Proving Temple's hypothesis for ¹Σ⁺ and ³Σ⁺ in LiH₂³⁺ (line with spacings R and 5R/4, R = 1.25 bohr)

Two electrons move in the continuum around fixed nuclei: H(1), Li and H(2) lie on a line in that order, with spacings R and 5R/4, where R = 1.25. In atomic units Ĥ = h₁ + h₂ + 1/r₁₂, with h = −∇²/2 − 1/r_H(1) − 3/r_Li − 1/r_H(2). Energies omit the nuclear repulsion, 3/1.25 + 3/1.5625 + 1/2.8125 ≈ 4.676. The point group is C∞v, of whose rotations about the z axis only multiples of 45° are used to sort the states. In each of the sectors ¹Σ⁺ (totally symmetric) and ³Σ⁺, the levels are E₀ ≤ E₁ ≤ …, with each multiplet counted once. How much repulsion must a bound on E₁ keep for Temple's inequality to bound E₀?

Bounds are rounded outwards (lower ones and ρ down, upper ones up). Gaps and widths come from the printed numbers, and the gaps are rounded up.

For a normalized ψ of K symmetrized correlated Gaussians, λ = ⟨Ĥ⟩ is an upper bound and r = (Ĥ − λ)ψ is the residual. If λ < ρ ≤ E₁, then (Ĥ − E₀)(Ĥ − ρ) ≥ 0, which gives Temple's E₀ ≥ λ − ‖r‖²/(ρ − λ). Even with half its kinetic energy, h is certified to stay above −11. So with T the electrons' kinetic energy and any s > 0, Ĥ + c ≥ (T + s)/2 for c = 22 + s/2. Dividing the product by Ĥ + c discounts the residual's short wavelengths, and gives the weighted bound E₀ ≥ λ − μ(ρ + c)/(ρ − λ) for a certified μ ≥ 2⟨r|(T + s)⁻¹|r⟩. Both norms are rounded up far enough to cover the rounding of λ.

The states of h below −0.63 are counted by the eigenvalues above 1 of its Birman–Schwinger kernel. Expanding that in 1950 Sturmians, with a bound on the rest, shows that eigenvalue number 31 is at most 0.939, so there are only 30: 10×σ + 6×π + 3×δ + φ. Gaussian orbitals |i⟩ approximate those, and 5×σ + 3×π + δ more, marked °, allow for correlation. Bounds on their residuals prove h ≥ Σ eᵢ|i⟩⟨i| − 0.63(1 − P), where P projects on all 43. These are the main ones used below, with their radius about the centre of charge, their mean inverse distance from each kind of centre (which shows where they sit) and their e:

orbital | √⟨r²⟩ | ⟨1/r_H(1)⟩ | ⟨1/r_Li⟩ | ⟨1/r_H(2)⟩ | e
1σ | 0.583 | 0.81 | 3.00 | 0.64 | −5.946
2σ | 1.46 | 1.08 | 0.88 | 0.79 | −2.787
3σ | 1.73 | 0.76 | 0.93 | 0.87 | −2.417
4σ | 2.1 | 0.58 | 0.59 | 0.65 | −1.558
5σ | 3.0 | 0.47 | 0.49 | 0.44 | −1.269
6σ | 3.5 | 0.39 | 0.47 | 0.36 | −1.140
9σ | 5.3 | 0.27 | 0.28 | 0.26 | −0.725
10σ | 5.9 | 0.24 | 0.28 | 0.22 | −0.670
13σ° | 2.6 | 1.03 | 0.96 | 0.63 | −0.062
14σ° | 2.6 | 0.76 | 1.80 | 0.64 | 0.063
15σ° | 1.2 | 1.35 | 2.46 | 0.85 | 2.092

Without repulsion a configuration has its bare energy, the sum of its e. A state with an electron outside P is only known to lie above −5.946 − 0.63 = −6.576, a ceiling on every bound from these orbitals. Bazley's projection restores part of the repulsion: by Cauchy–Schwarz, 1/r₁₂ is at least the operator that is (Q r₁₂ Q)⁻¹ on a set Q of configurations and 0 elsewhere, so that replacement lowers every level. A bound is set either by an eigenvalue of the matrix inside Q or by something left outside. Q starts from the lowest two configurations. Each later step adds the lowest one outside if that holds the bound down, and otherwise the one that gains most at that step. The first few give a certificate: with their bare energies D on a diagonal and a rounded matrix M ≥ Q r₁₂ Q, completing squares in D + M⁻¹ − x leaves as many negative ones as there are eigenvalues below x. That is done with the exact M⁻¹ and shown rounded, without terms under 0.0005, and rounding M and x can leave it a little below the table's row for the same configurations. The conclusions use each table's last row, and not these short certificates. Each table also shows how far below λ the two bounds on E₀ fall with that ρ, rounded up.

¹Σ⁺ has 15·16/2 (σ⊗σ) + 9·10/2 (π⊗π) + 4·5/2 (δ⊗δ) + 1·2/2 (φ⊗φ) = 176 configurations. With K = 256 (53 s), λ = −10.17173998, ‖r‖² = 0.304, s = 5, c = 24.5 and μ = 9.39×10⁻⁷.

added to Q | its bare energy | ρ set by | ρ | ρ − λ | Temple gap | weighted gap
nothing |  | 1σ 2σ | −8.733 | 1.43873998 | 0.212 | 0.00001030
(1σ)² | −5.946 − 5.946 = −11.892 | 1σ 2σ | −8.733 | 1.43873998 | 0.212 | 0.00001030
1σ 2σ | −5.946 − 2.787 = −8.733 | 1σ 3σ | −8.363 | 1.80873998 | 0.169 | 0.00000838
1σ 3σ | −5.946 − 2.417 = −8.363 | Q's matrix | −8.011 | 2.16073998 | 0.141 | 0.00000717
1σ 5σ | −5.946 − 1.269 = −7.215 | Q's matrix | −7.988 | 2.18373998 | 0.140 | 0.00000711
1σ 13σ° | −5.946 − 0.062 = −6.008 | Q's matrix | −7.977 | 2.19473998 | 0.139 | 0.00000707
1σ 9σ | −5.946 − 0.725 = −6.671 | Q's matrix | −7.965 | 2.20673998 | 0.138 | 0.00000704
all 176 |  | Q's matrix | −7.922 | 2.24973998 | 0.136 | 0.00000692

Dropping the repulsion already gives ρ > λ. For the first three, with x = −8.012:

rows of M | rows of M⁻¹, to four decimals | diagonal of D + M⁻¹ − x
0.731  −0.026  −0.233 | 1.4325  0.0347  0.1986 | −2.4475
−0.026  1.383  −0.054 | 0.0347  0.7248  0.0279 | 0.0038
−0.233  −0.054  1.690 | 0.1986  0.0279  0.6200 | 0.2690

The quadratic form is about −2.447(v₁ − 0.014v₂ − 0.081v₃)² + 0.285(v₃ + 0.108v₂)² + 0.0010v₂². Outside Q nothing is below 1σ 4σ at −7.504, so E₁ ≥ −8.012, against the table's −8.011.

³Σ⁺ has 15·14/2 (σ⊗σ) + 9·8/2 (π⊗π) + 4·3/2 (δ⊗δ) = 147 configurations. With K = 256 (52 s), λ = −7.996977, ‖r‖² = 0.311, s = 5, c = 24.5 and μ = 6.82×10⁻⁶.

added to Q | its bare energy | ρ set by | ρ | ρ − λ | Temple gap | weighted gap
nothing |  | 1σ 3σ | −8.363 | −0.366023 | no bound | no bound
1σ 2σ | −5.946 − 2.787 = −8.733 | Q's matrix | −8.073 | −0.076023 | no bound | no bound
1σ 3σ | −5.946 − 2.417 = −8.363 | Q's matrix | −7.784 | 0.212977 | 1.47 | 0.000536
1σ 6σ | −5.946 − 1.140 = −7.086 | Q's matrix | −7.771 | 0.225977 | 1.38 | 0.000505
1σ 14σ° | −5.946 + 0.063 = −5.883 | Q's matrix | −7.764 | 0.232977 | 1.34 | 0.000490
1σ 10σ | −5.946 − 0.670 = −6.616 | Q's matrix | −7.757 | 0.239977 | 1.30 | 0.000476
1σ 15σ° | −5.946 + 2.092 = −3.854 | Q's matrix | −7.750 | 0.246977 | 1.26 | 0.000463
all 147 |  | Q's matrix | −7.733 | 0.263977 | 1.18 | 0.000434

In this order it takes two configurations to lift ρ above λ. For the first three, with x = −7.772:

rows of M | rows of M⁻¹, to four decimals | diagonal of D + M⁻¹ − x
1.516  −0.047  −0.034 | 0.6605  0.0202  0.0093 | −0.3005
−0.047  1.732  −0.425 | 0.0202  0.5967  0.0765 | 0.0057
−0.034  −0.425  3.323 | 0.0093  0.0765  0.3108 | 0.9968

The quadratic form is about 0.997(v₃ + 0.009v₁ + 0.077v₂)² − 0.301(v₁ − 0.065v₂)² + 0.0011v₂². Outside Q nothing is below 1σ 4σ at −7.504, so E₁ ≥ −7.772, against the table's −7.771.

Below, E₀ is enclosed by λ and the smallest gap. Separate Ritz calculations bound E₁ from above. The width of E₀'s enclosure is given relative to the ionization energy (the ion's ground energy, from a separate trial function, less this level's upper bound: −5.945 + 10.171 = 4.226 for ¹Σ⁺, −5.945 + 7.996 = 2.051 for ³Σ⁺).

sector | leading configurations of E₀ → E₁ (uncertified) | E₀ | width | E₁ | E₁ − E₀
¹Σ⁺ | (1σ)² (96%) → 1σ 2σ (93%) | [−10.17174690, −10.17173998] | 0.00016% | [−7.922, −7.899] | [2.249, 2.273]
³Σ⁺ | 1σ 2σ (97%) → 1σ 3σ (97%) | [−7.997411, −7.996977] | 0.021% | [−7.733, −7.721] | [0.263, 0.277]

The second Ritz value of ψ's Gaussians, −7.893 in ¹Σ⁺, is above E₁ and would be a false ρ. The lowest triplet is ³Σ⁺, as the same methods give ³Π ≥ −7.466, ³Δ ≥ −6.737 and at least −6.576 in every other sector.